Overlapping pair projectors on a tree of eight sites

Each site has d states, and Pᵢⱼ projects two sites on the pair state (i,j) = Σₖ|kk⟩/√d. Enclose the lowest eigenvalue E₀ of
  (a) H = −P₁₂ − P₂₃ − 3P₂₄ − 4P₄₅ − 4P₅₆ − 4P₅₇ − 3P₇₈, with d = 5
  (b) H = −P₁₂ − P₂₃ − P₂₄ − 2P₄₅ − P₅₆ − 3P₅₇ − 2P₇₈, with d = 3
  (c) H = −2P₁₂ − 2P₂₃ − 4P₂₄ − P₄₅ − 2P₅₆ − 4P₅₇ − 2P₇₈, with d = 5
  (d) H = −P₁₂ − P₂₃ − 4P₂₄ − P₄₅ − 2P₅₆ − 2P₅₇ − 4P₇₈, with d = 3

Bounds, including intermediate ones, are rounded outwards (lower ones down, upper ones up). Percentages come from the rounded numbers as printed.

(a) Giving each term its own lowest eigenvalue, E₀ ≥ −20. Two projectors that share a site obey PP′P = P/d², so their ranges overlap by 1/d. Divide each bond's coupling into weights w for its two ends. Around one site, Σ wP is then at most the top eigenvalue of the Gram matrix with diagonal w and other entries √(ww′)/d. That matrix is diagonal plus rank one, so a number λ, no less than any w, is at least that eigenvalue if Σ w/(dλ − (d − 1)w) ≤ 1. Split −H into the left sides of
  P₁₂ + P₂₃ + (3/2)P₂₄ ≤ 1.73, as 1/4.65 + 1/4.65 + 1.5/2.65 ≤ 0.9962
  (3/2)P₂₄ + P₄₅ ≤ 1.6, as 1.5/2 + 1/4 = 1
  3P₄₅ + 4P₅₆ + 2P₅₇ ≤ 4.57, as 3/10.85 + 4/6.85 + 2/14.85 ≤ 0.9952
  2P₅₇ + 3P₇₈ ≤ 3.2, as 2/8 + 3/4 = 1
So E₀ ≥ −111/10 = −11.1.

For an upper bound, take 4a + b + c with a = (1,3)(2,4)(5,6)(7,8), b = (1,3)(2,4)(5,7)(6,8), c = (1,3)(2,6)(4,5)(7,8). Two such products, drawn together, form loops, and overlap by d^(loops − pairs). Pᵢⱼ multiplies that by 1 if i and j are an odd number of steps apart on a loop, by 1/d if an even number, and by 1/d² if on different loops. So
  ⟨a|H|a⟩ = −(10 + 10/25) = −52/5
  ⟨a|b⟩ = 1/5, ⟨a|H|b⟩ = −(1/5)(14 + 6/25) = −356/125
  ⟨a|c⟩ = 1/5, ⟨a|H|c⟩ = −(1/5)(14 + 6/25) = −356/125
  ⟨b|H|b⟩ = −(7 + 13/25) = −188/25
  ⟨b|c⟩ = 1/25, ⟨b|H|c⟩ = −(1/25)(18 + 2/25) = −452/625
  ⟨c|H|c⟩ = −(7 + 13/25) = −188/25
and ⟨H⟩ = [16·(−52/5) + 8·(−356/125) + 8·(−356/125) − 188/25 + 2·(−452/625) − 188/25]/[16 + 8·(1/5) + 8·(1/5) + 1 + 2·(1/25) + 1] ≤ −10.7356.

Hence −11.1 ≤ E₀ ≤ −10.7356, a gap of 3.7% of the trial energy's depth below the spectrum's mean (at −4/5).

(b) Term by term, E₀ ≥ −11. Split −H into the left sides of
  P₁₂ + P₂₃ + P₂₄ ≤ 5/3, as 1/3 + 1/3 + 1/3 = 1
  2P₄₅ + P₅₆ + (3/2)P₅₇ ≤ 2.62, as 2/3.86 + 1/5.86 + 1.5/4.86 ≤ 0.9975
  (3/2)P₅₇ + 2P₇₈ ≤ 2.38, as 1.5/4.14 + 2/3.14 ≤ 0.9993
So E₀ ≥ −20/3 ≥ −6.6667.

For an upper bound, take 2a + b + c with a = (1,2)(3,6)(4,5)(7,8), b = (1,2)(3,6)(4,8)(5,7), c = (1,6)(2,3)(4,5)(7,8). So
  ⟨a|H|a⟩ = −(5 + 6/9) = −17/3
  ⟨a|b⟩ = 1/3, ⟨a|H|b⟩ = −(1/3)(8 + 3/9) = −25/9
  ⟨a|c⟩ = 1/3, ⟨a|H|c⟩ = −(1/3)(6 + 5/9) = −59/27
  ⟨b|H|b⟩ = −(4 + 7/9) = −43/9
  ⟨b|c⟩ = 1/9, ⟨b|H|c⟩ = −(1/9)(9 + 2/9) = −83/81
  ⟨c|H|c⟩ = −(5 + 6/9) = −17/3
and ⟨H⟩ = [4·(−17/3) + 4·(−25/9) + 4·(−59/27) − 43/9 + 2·(−83/81) − 17/3]/[4 + 4·(1/3) + 4·(1/3) + 1 + 2·(1/9) + 1] = −557/90 ≤ −6.1888.

Hence −6.6667 ≤ E₀ ≤ −6.1888, a gap of 9.6% of the trial energy's depth below the spectrum's mean (at −11/9). Numerically (uncertified) E₀ ≈ −6.4619, so the upper bound has 57% of the slack.

(c) Term by term, E₀ ≥ −17. Split −H into the left sides of
  2P₁₂ + 2P₂₃ + 4P₂₄ ≤ 4.34, as 2/13.7 + 2/13.7 + 4/5.7 ≤ 0.9938
  P₄₅ + 2P₅₆ + 2P₅₇ ≤ 2.51, as 1/8.55 + 2/4.55 + 2/4.55 ≤ 0.9961
  2P₅₇ + 2P₇₈ ≤ 2.4, as 2/4 + 2/4 = 1
So E₀ ≥ −37/4 = −9.25.

For an upper bound, take a + b with a = (1,3)(2,4)(5,6)(7,8), b = (1,3)(2,4)(5,7)(6,8). So
  ⟨a|H|a⟩ = −(8 + 9/25) = −209/25
  ⟨a|b⟩ = 1/5, ⟨a|H|b⟩ = −(1/5)(12 + 5/25) = −61/25
  ⟨b|H|b⟩ = −(8 + 9/25) = −209/25
and ⟨H⟩ = [−209/25 + 2·(−61/25) − 209/25]/[1 + 2·(1/5) + 1] = −9.

Hence −9.25 ≤ E₀ ≤ −9, a gap of 3.0% of the trial energy's depth below the spectrum's mean (at −17/25).

(d) Term by term, E₀ ≥ −15. Split −H into the left sides of
  P₁₂ + P₂₃ + 4P₂₄ ≤ 4.3, as 1/10.9 + 1/10.9 + 4/4.9 ≤ 0.9999
  P₄₅ + 2P₅₆ + (1/2)P₅₇ ≤ 2.28, as 1/4.84 + 2/2.84 + 0.5/5.84 ≤ 0.9965
  (3/2)P₅₇ + 4P₇₈ ≤ 4.25, as 1.5/9.75 + 4/4.75 ≤ 0.9960
So E₀ ≥ −10.83.

For an upper bound, take 4a + b with a = (1,3)(2,4)(5,6)(7,8), b = (1,3)(2,4)(5,7)(6,8). So
  ⟨a|H|a⟩ = −(10 + 5/9) = −95/9
  ⟨a|b⟩ = 1/3, ⟨a|H|b⟩ = −(1/3)(12 + 3/9) = −37/9
  ⟨b|H|b⟩ = −(6 + 9/9) = −7
and ⟨H⟩ = [16·(−95/9) + 8·(−37/9) − 7]/[16 + 8·(1/3) + 1] = −1879/177 ≤ −10.6158.

Hence −10.83 ≤ E₀ ≤ −10.6158, a gap of 2.4% of the trial energy's depth below the spectrum's mean (at −5/3). Numerically E₀ ≈ −10.7398, so the upper bound has 58% of the slack.